Four electrons on a sphere

Four electrons move on a continuous sphere of radius R = 3 bohr. In units of R and ħ²/mR², and with angular momenta l, H = Σ½lᵢ² + ΣV over six pairs, with V = 3/r along the chord r. E is the lowest level of symmetry ¹P°.

Bounds are rounded outwards (lower ones down, upper ones up); a tiny safety margin can shift even round values. Gaps come from the printed numbers.

Shells l = 0, 1, 2, 3, … have energies 0, 1, 3, 6, … This symmetry first occurs in the configuration sp³, and has 1, 1, 2, 3, 1, 1, 3, … multiplets at kinetic energies 3, 4, 6, 7, 8, 9, 10, … So r ≤ 2 gives E ≥ 3 + 6 × 1.5 = 12.

In Legendre polynomials 1/r = ΣPₖ and r = 4/3 − (4/5)P₁ − (4/21)P₂ − … By exchange symmetry and angular momentum J, that state and the first of some other symmetries have these numbers of pairs.
pair | J | ⟨1/r⟩ = ⟨P₀⟩ + ⟨P₁⟩ + … | ⟨r⟩ | ¹P° | ³P° | ⁵S° | ³S°
sp, antisymmetric | 1 | 1 − 1/3 = 2/3 | 8/5 | 3/2 | 5/2 | 3 | 1
sp, symmetric | 1 | 1 + 1/3 = 4/3 | 16/15 | 3/2 | 1/2 | 0 | 2
p², antisymmetric | 1 | 1 + 0 − 1/5 = 4/5 | 48/35 | 3/2 | 3/2 | 3 | 3
p², symmetric | 0 | 1 + 0 + 2/5 = 7/5 | 44/35 | 2/3 | 2/3 | 0 | 0
p², symmetric | 2 | 1 + 0 + 1/25 = 26/25 | 232/175 | 5/6 | 5/6 | 0 | 0
For ¹P°, first order is 3 + 3 × (1.0000 + 2.0000 + 1.2000 + 0.9333 + 0.8667), so E ≤ 21.001. Bazley's V ≥ Π(ΠV⁻¹Π)⁻¹Π, with Π projecting on this configuration, puts 1/⟨r⟩ for ⟨1/r⟩, giving 3 + 3 × (0.9375 + 1.4063 + 1.0938 + 0.5303 + 0.6286) ≈ 16.790, but the untouched levels start at 4, so only that much is proved.

Projecting V + c on all products under a kinetic cut leaves the others above cut − 6c. For example 1/(V + 1.6) ≈ 0.251 − 0.101P₁ − 0.0445P₂ − 0.0245P₃ − … Against Rayleigh–Ritz there, relative to the Coulomb shift 15.2:
cut | multiplets | c | lower | upper | gap | time
7 | 4 | 0 | 7.000 | 19.962 | 85% | 30 ms
11 | 12 | 0 | 11.000 | 18.715 | 51% | 90 ms
15 | 26 | 0 | 15.000 | 18.380 | 22% | 0.31 s
21 | 60 | 0.4 | 18.041 | 18.254 | 1.4% | 0.69 s
28 | 128 | 1.6 | 18.089 | 18.219 | 0.86% | 2.1 s
At the last cut c = 0 would give 18.073. Altogether 18.089 ≤ E ≤ 18.219. In the trial state's main configurations, the projected (and trial) state has weight 0.692 (0.663) in sp³, 0.085 (0.097) in spd², 0.095 (0.084) in s²pd, 0.062 (0.072) in p³d and 0.019 (0.024) in p²df, and its pairs average P₁ ≈ −0.139 (−0.141), P₂ ≈ −0.060 (−0.068) and P₃ ≈ −0.014 (−0.020).

The same method encloses those other symmetries' lowest levels.
symmetry | first in | first order | lowest level | against E
³P° | sp³ | 3 + 3 × (1.6667 + 0.6667 + 1.2000 + 0.9333 + 0.8667) ≈ 19.000 | [16.93, 17.07] | 1.019 to 1.289 below
⁵S° | sp³ | 3 + 3 × (2.0000 + 2.4000) ≈ 16.200 | [15.805, 15.819] | 2.270 to 2.414 below
³S° | sp³ | 3 + 3 × (0.6667 + 2.6667 + 2.4000) ≈ 20.200 | [17.78, 17.92] | 0.169 to 0.439 below